One electron on the bare nuclei of C₃H₈OSi (SMILES C=C([SiH3])OC)

The 13 nuclei of C₃H₈OSi are fixed by this idealized Z-matrix, in bohr and degrees:
C1
C2 C1 2.55
Si3 C2 3.55 C1 121
O4 C2 2.6 C1 125 Si3 180
C5 O4 2.7 C2 118 C1 0
H6 C1 2.05 C2 122 Si3 0
H7 C1 2.05 C2 123 Si3 180
H8 Si3 2.8 C2 110 C1 0
H9 Si3 2.8 C2 110 C1 −120
H10 Si3 2.8 C2 110 C1 120
H11 C5 2.05 O4 108 C2 180
H12 C5 2.05 O4 111 C2 −60
H13 C5 2.05 O4 111 C2 60
One nonrelativistic electron in ℝ³ has H = −½Δ − Σ Zᵢ/rᵢ in atomic units. We enclose the deepest levels of this ion, C₃H₈OSi⁴⁷⁺.

Bounds are rounded outwards (lower ones down, upper ones up). Percentages come from the printed numbers.

Near a nucleus Z, the other 12 attract by Φ + U₁ + U₂ + …, where the multipole Uₗ has the angular mean square (Mₗrˡ)²/(2l+1), so M₁ is the field. Its 1s level should be near e = −Z²/2 − Φ. Distances are shown rounded, but all sums use them unrounded.
Si3: Φ = 6/5.33 + 6/3.55 + 8/5.18 + 6/7.74 + 1/5.62 + 1/7.27 + 3×1/2.8 + 1/9.03 + 2×1/8.43 ≈ 6.869, so e ≈ −104.869. The fields, 0.48 from C2, 0.30 from O4, 0.21 from C1, 0.13 from H8 and 8 more, combine to M₁ = 0.977; M₂ = 0.179 and M₃ = 0.076.
O4: Φ = 6/4.57 + 6/2.6 + 14/5.18 + 6/2.7 + 1/6.42 + 1/5.17 + 1/7.49 + 2×1/6.11 + 1/3.86 + 2×1/3.93 ≈ 10.122, so e ≈ −42.122. The fields, 0.89 from C2, 0.82 from C5, 0.52 from Si3, 0.29 from C1 and 8 more, combine to M₁ = 1.35; M₂ = 0.547 and M₃ = 0.209.

Cutting space into disjoint balls and their exterior, with Neumann conditions, lowers every level. For a nucleus alone in a ball of radius d, the slopes of hydrogen's regular s and p solutions at Zd give floors, in units of Z²: Si (d = 1) has its first two levels above −0.501×196 and −0.127×196; O (d = 0.7) has its first two levels above −0.503×64 and −0.181×64; C (d = 0.7) has no level under −0.522×36; H (d = 0.6) has no level under −2.557. In C2's ball the others attract by at most Σ Z/(distance − 0.7) ≈ 6/1.85 + 14/2.85 + 8/1.9 + 6/3.84 + 1/3.33 + 1/3.35 + 3×1/4.52 + 1/5.53 + 2×1/4.42, which rounds up to 15.9. The exterior's potential is harmonic, so it is lowest on some ball's surface. For each ball, here are that attraction, the floors under its first two levels, and the floor under the potential on its surface.
ball | others | first | second | surface
C1 | 12.2 | −31.0 | – | −20.8
C2 | 15.9 | −34.7 | – | −24.5
Si3 | 9.0 | −107.2 | −33.9 | −23.0
O4 | 12.7 | −44.9 | −24.3 | −24.2
C5 | 11.9 | −30.7 | – | −20.5
H7 (the worst H) | 12.6 | −15.2 | – | −14.3
So at most 2 levels lie under ρ = −34.7, set by C2's first level, and the ground energy is at least −107.2, against −1152 for the united atom. The balls tried give no ρ a full hartree above the 1s levels of C, so those aren't enclosed.

With that count, Temple's lower bound lies about σ²/(−34.7 − e) under the energy of a trial function with variance σ². A plain 1s has σ² ≈ M₁²/Z² + 9M₂²/2Z⁴ + 45M₃²/Z⁶. The factor 1 + Σ Uₗ(1/(lZ²) + r/((l+1)Z)), over l ≤ L, cancels those multipoles and gains about 9M₁²/4Z⁴ + 15M₂²/2Z⁶ + 525M₃²/8Z⁸.
Si3: σ² ≈ 0.977²/196 + 0.179²/8537 + 0.076²/167323 ≈ 0.0049, and with every remainder bounded it is at most 0.0049, costing 0.0049/70.2 = 7.0×10⁻⁵. Polarizing gains 5.6×10⁻⁵ + 3.2×10⁻⁸ + 2.6×10⁻¹⁰, and leaves σ² ≤ 4.2×10⁻⁶, 6.0×10⁻⁸, 2.3×10⁻⁸ for L = 1, 2, 3.
O4: σ² ≈ 1.35²/64 + 0.547²/910 + 0.209²/5825 ≈ 0.029, and with every remainder bounded it is at most 0.029, costing 0.029/7.42 = 0.0039. Polarizing gains 0.0010 + 8.6×10⁻⁶ + 1.7×10⁻⁷, and leaves σ² ≤ 0.00036, 1.8×10⁻⁵, 8.2×10⁻⁶ for L = 1, 2, 3.

Lehmann's method treats the 2 functions together: if (H−λ)(H−ρ) is negative on the span of m of them, m levels lie between λ and ρ. Terms between sites are bounded by Cauchy–Schwarz. This and Ritz's upper bounds take 0.3 s of interval arithmetic. The table has each level's enclosure without polarization, its widths before rounding as L grows, and the best enclosure.
level | near | L=0 | widths at L=1, 2, 3 | best | width/Φ
1 | Si3 | [−104.869054, −104.868983] | 6×10⁻⁸, 8×10⁻¹⁰, 3×10⁻¹⁰ | [−104.869039801, −104.869039800] | 1×10⁻⁸%
2 | O4 | [−42.1258, −42.1218] | 5×10⁻⁵, 2×10⁻⁶, 1×10⁻⁶ | [−42.1228245, −42.1228234] | 1×10⁻⁵%

To more digits O4's e is in [−42.1218123, −42.1218122], so level 2 lies between 0.00101 and 0.00102 below it. The balls' −107.2 was 2.2% too low.